Anisotropic intensity-dependent Rabi model with a Kerr term: sixth level of a sector

A doublet (σz = ±1, σ₊ = σ₋† = |↑⟩⟨↓|) couples to an untruncated oscillator a. In units of a's quantum,
H = a†a + 2.5σz + 0.25a†²a² + 0.6(a√(a†a)σ₊ + √(a†a)a†σ₋) + 0.1(√(a†a)a†σ₊ + a√(a†a)σ₋).
Enclose the sixth-lowest eigenvalue E among the states that H connects to |0,↓⟩ (no quanta).

Bounds are rounded outwards (lower ones down, upper ones up). Gaps come from the printed numbers.

a√(a†a)σ₊ annihilates |0,↓⟩, and √(a†a)a†σ₊ and √(a†a)a†σ₋ alternately generate |0,↓⟩, |1,↑⟩, |2,↓⟩, |3,↑⟩, |4,↓⟩, …. In this chain d(n) = ⟨n|H|n⟩ and β(n) = ⟨n−1|H|n⟩², counting sites from 0.
|2j,↓⟩: d(2j) = 2j − 2.5 + 0.25(2j)(2j−1) = j² + 1.5j − 2.5, β(2j) = 0.36(2j)².
|2j+1,↑⟩: d(2j+1) = (2j+1) + 2.5 + 0.25(2j+1)(2j) = j² + 2.5j + 3.5, β(2j+1) = 0.01(2j+1)².
Thus d = −2.5, 3.5, 0, 7, 4.5, 12.5, 11, 20, … and β = 0, 0.01, 1.44, 0.09, 5.76, 0.25, 12.96, 0.49, ….

For any weight q > 0, a link can lower the energy by at most qψ(n)² + (β/q)ψ(n−1)², by a completed square. So H ≥ diag R, with R(n) = d(n) − q(n) − β(n+1)/q(n+1) and q(0) = 0. For the tail, q(2j) = 0.32(2j) and q(2j+1) = 0.32(2j+1) give
R(2j) = j² + 1.5j − 2.5 − 0.32(2j) − 0.03125(2j+1) = j² + 0.7975j − 2.53125,
R(2j+1) = j² + 2.5j + 3.5 − 0.32(2j+1) − 1.125(2j+2) = j² − 0.39j + 0.93.
Beyond site 8, R(n) ≥ R(9) = 15.37 ≥ x = 8.514, so there the pivots of H − x, eliminated inwards by p(n) = d(n) − x − β(n+1)/p(n+1), are at least q(n). From q(9) = 2.88, rounding down:
p(8): 10.986 − 0.81/2.88 → 10.704
p(7): 11.486 − 23.04/10.704 → 9.333
p(6): 2.486 − 0.49/9.333 → 2.433
p(5): 3.986 − 12.96/2.433 → −1.341
p(4): −4.014 + 0.25/1.341 → −3.828
p(3): −1.514 + 5.76/3.828 → −0.01
p(2): −8.514 + 0.09/0.01 → 0.486
p(1): −5.014 − 1.44/0.486 → −7.977
p(0): −11.014 + 0.01/7.977 → −11.013
With five negative pivots, Sylvester's law of inertia allows at most five levels below x, so E ≥ 8.514.

Cutting the chain after site 8 can only raise each level (Ritz). At x = 8.516, rounding up:
p(8): 10.984 → 10.984
p(7): 11.484 − 23.04/10.984 → 9.387
p(6): 2.484 − 0.49/9.387 → 2.432
p(5): 3.984 − 12.96/2.432 → −1.344
p(4): −4.016 + 0.25/1.344 → −3.829
p(3): −1.516 + 5.76/3.829 → −0.011
p(2): −8.516 + 0.09/0.011 → −0.334
p(1): −5.016 + 1.44/0.334 → −0.704
p(0): −11.016 + 0.01/0.704 → −11.001
Six are negative, so E < 8.516.

Likewise, with more digits and enough sites to converge, for levels 1 to 7:
level | uncoupled | lower | upper
1 | −2.5 | −2.5019 | −2.5018
2 | 0 | −0.3848 | −0.3847
3 | 3.5 | 3.0246 | 3.0247
4 | 4.5 | 3.8745 | 3.8746
5 | 7 | 8.0002 | 8.0003
6 | 11 | 8.5152 | 8.5153
7 | 12.5 | 14.7883 | 14.7884
Levels 5 and 6 stay at least 0.514 apart.

Levels 5 to 7 have the mean spacing D ≈ 3.39. Each row is a separate certificate, whose pivots keep more digits than the worked ones.
last site kept | lower (pivots) | upper (chain cut there) | gap/D | time
5 | 8.48 | 12.54 | 1.2 | 4 ms
6 | 8.504 | 8.520 | 0.0047 | 4 ms
7 | 8.505 | 8.516 | 0.0032 | 4 ms
8 | 8.515200 | 8.515224 | 7.1e-6 | 4 ms
9 | 8.5152170 | 8.5152207 | 1.1e-6 | 6 ms
10 | 8.5152203808 | 8.5152203857 | 1.4e-9 | 5 ms

The uncertified eigenvector's largest weights are 63.7% on |3,↑⟩, 25.0% on |4,↓⟩ and 7.6% on |6,↓⟩, with ⟨a†a⟩ ≈ 3.55 and ⟨σz⟩ ≈ 0.345.